Rydberg blockade on a 15-site patch of the maple-leaf lattice, at detuning Δ = −1

15 atoms sit on a triangular grid of spacing 1 (dots are empty):
 1   .   2   3
   4   5   6   7
 .   8   9   .
   .  10  11   .
 .  12  13  14
   .  15   .   .
A radius of 1.3 blockades 26 pairs. No such pair may be doubly excited. In units of half the Rabi frequency, H = −Σ σˣᵢ − Δk on the allowed configurations, where k counts excited atoms and Δ = −1. Bound the lowest energy E₀.

Bounds, including those on Hψ/ψ, ⟨k⟩ and the cliques' levels, are rounded outwards (lower ones down, upper ones up). Widths come from the printed bounds.

Keeping the blockade only inside the cliques {1,4}, {2,5,6}, {3,7}, {8,9,10}, {11,13,14}, {12,15} enlarges the space, which can only lower the energy. Each clique is then a superatom whose drive grows as √size, with lowest level −(−1 + √(1 + 4×3))/2 > −1.303 and −(−1 + √(1 + 4×2))/2 = −1, so E₀ ≥ −3×1.303 − 3×1 = −6.909.

Off-diagonal elements are ≤ 0, so E₀ ≥ min Hψ/ψ for any ψ > 0 (Barta). The N(k) configurations with k excitations leave at most F(k) atoms free to be excited. Take ψ = 0.47ᵏ. Then Hψ/ψ (last column) is lowest for an excited set that leaves the most free:
k | N | such a set | its free atoms | F | −k/0.47 + k − 0.47F ≥
0 | 1 | {} | {1…15} | 15 | −7.05
1 | 15 | {1} | {2,3,5…15} | 13 | −7.24
2 | 79 | {1,7} | {2,5,8…15} | 10 | −6.96
3 | 182 | {1,2,7} | {8…15} | 8 | −7.15
4 | 189 | {1,2,7,8} | {11…15} | 5 | −6.87
5 | 83 | {1,2,7,14,15} | {8,9,10} | 3 | −7.05
6 | 12 | {1,2,7,8,11,12} | {} | 0 | −6.77
So this ψ gives E₀ ≥ −7.24. From above, ψ = 0.4ᵏ weights the rows by N×0.16ᵏ ≈ 1, 2.40, 2.02, 0.745, 0.124, 0.00870, 0.000201. The unrounded weights give ⟨k⟩ ≥ 1.463, so E₀ ≤ −(−1 + 2/0.4)⟨k⟩ ≤ −5.85.

Now let ψ be any function of k. Barta gives E₀ ≥ −7.07 if every ratio r(k) = ψ(k+1)/ψ(k) has F(k)r(k) ≤ 7.07 + k − k/r(k−1). Rounding each down:
  r(0) = 7.07/15 → 0.471
  r(1) = (7.07 + 1 − 1/0.471)/13 → 0.457
  r(2) = (7.07 + 2 − 2/0.457)/10 → 0.469
  r(3) = (7.07 + 3 − 3/0.469)/8 → 0.459
  r(4) = (7.07 + 4 − 4/0.459)/5 → 0.471
  r(5) = (7.07 + 5 − 5/0.471)/3 → 0.484
and finally 7.07 + 6 − 6/0.484 ≈ 0.67 ≥ 0. This is a tridiagonal eigenproblem with squared off-diagonals (k+1)F(k) = 15, 26, 30, 32, 25, 18. Rayleigh's upper bound replaces F(k) by its mean (k+1)N(k+1)/N(k), giving 15, 2²×79/15 ≈ 21.1, 3²×182/79 ≈ 20.7, 4²×189/182 ≈ 16.6, 5²×83/189 ≈ 11.0, 6²×12/83 ≈ 5.20.

Or each excited atom brings its own factor:
atoms | neighbours | factor | true occupation ≈
1 | 1: {4} | 0.6 | 0.20
7 | 7: {3,6} | 0.5 | 0.17
14 | 14: {11,13} | 0.52 | 0.17
15 | 15: {12,13} | 0.47 | 0.16
2 | 2: {3,5,6} | 0.5 | 0.13
3 | 3: {2,6,7} | 0.43 | 0.09
4 | 4: {1,5,8} | 0.43 | 0.09
12 | 12: {10,13,15} | 0.47 | 0.11
8 | 8: {4,5,9,10} | 0.41 | 0.10
11 | 11: {9,10,13,14} | 0.41 | 0.08
5 | 5: {2,4,6,8,9} | 0.43 | 0.06
6 | 6: {2,3,5,7,9} | 0.33 | 0.05
9 | 9: {5,6,8,10,11} | 0.43 | 0.08
10 | 10: {8,9,11,12,13} | 0.43 | 0.07
13 | 13: {10,11,12,14,15} | 0.33 | 0.04
Of the 561 configurations, none is worse than the first of these three:
  {4,6,10,14,15} excited, none free: 5 − 2/0.43 − 1/0.33 − 1/0.52 − 1/0.47 ≥ −6.733
  {1,6,8,11,15} excited, none free: 5 − 1/0.6 − 1/0.33 − 2/0.41 − 1/0.47 ≥ −6.703
  {1,6,8,11,12} excited, none free: 5 − 1/0.6 − 1/0.33 − 2/0.41 − 1/0.47 ≥ −6.703
So E₀ ≥ −6.733, against −7.24 with one factor.

Barta's and Rayleigh's bounds, each optimized separately, with parameters counted after symmetry and widths relative to the 5.9637 that driving provably gains:
  ψ(k), from the two tridiagonal eigenvalues (6 parameters): [−7.0650, −5.8638], 20%
  a factor per excited atom (15 parameters, 0.1 s): [−6.6907, −5.9551], 12%
  × a function of k (20 parameters, 0.1 s): [−6.3704, −5.9570], 6.9%
  × a factor per free atom (31 parameters, 0.2 s): [−6.0074, −5.9635], 0.74%
  × pair factors at distance 2 in the blockade graph (55 parameters, 0.6 s): [−5.9830, −5.9636], 0.33%
  eigenvector (all 561 configurations): [−5.9638, −5.9637]

Eigenvectors also give E₀ ≥ −5.5778 at Δ = −1.25 and −6.3932 at −0.75. By concavity in Δ, the ground state's ⟨k⟩ lies between 4(5.9637 − 5.5778) = 1.5436 and 4(6.3932 − 5.9637) = 1.718.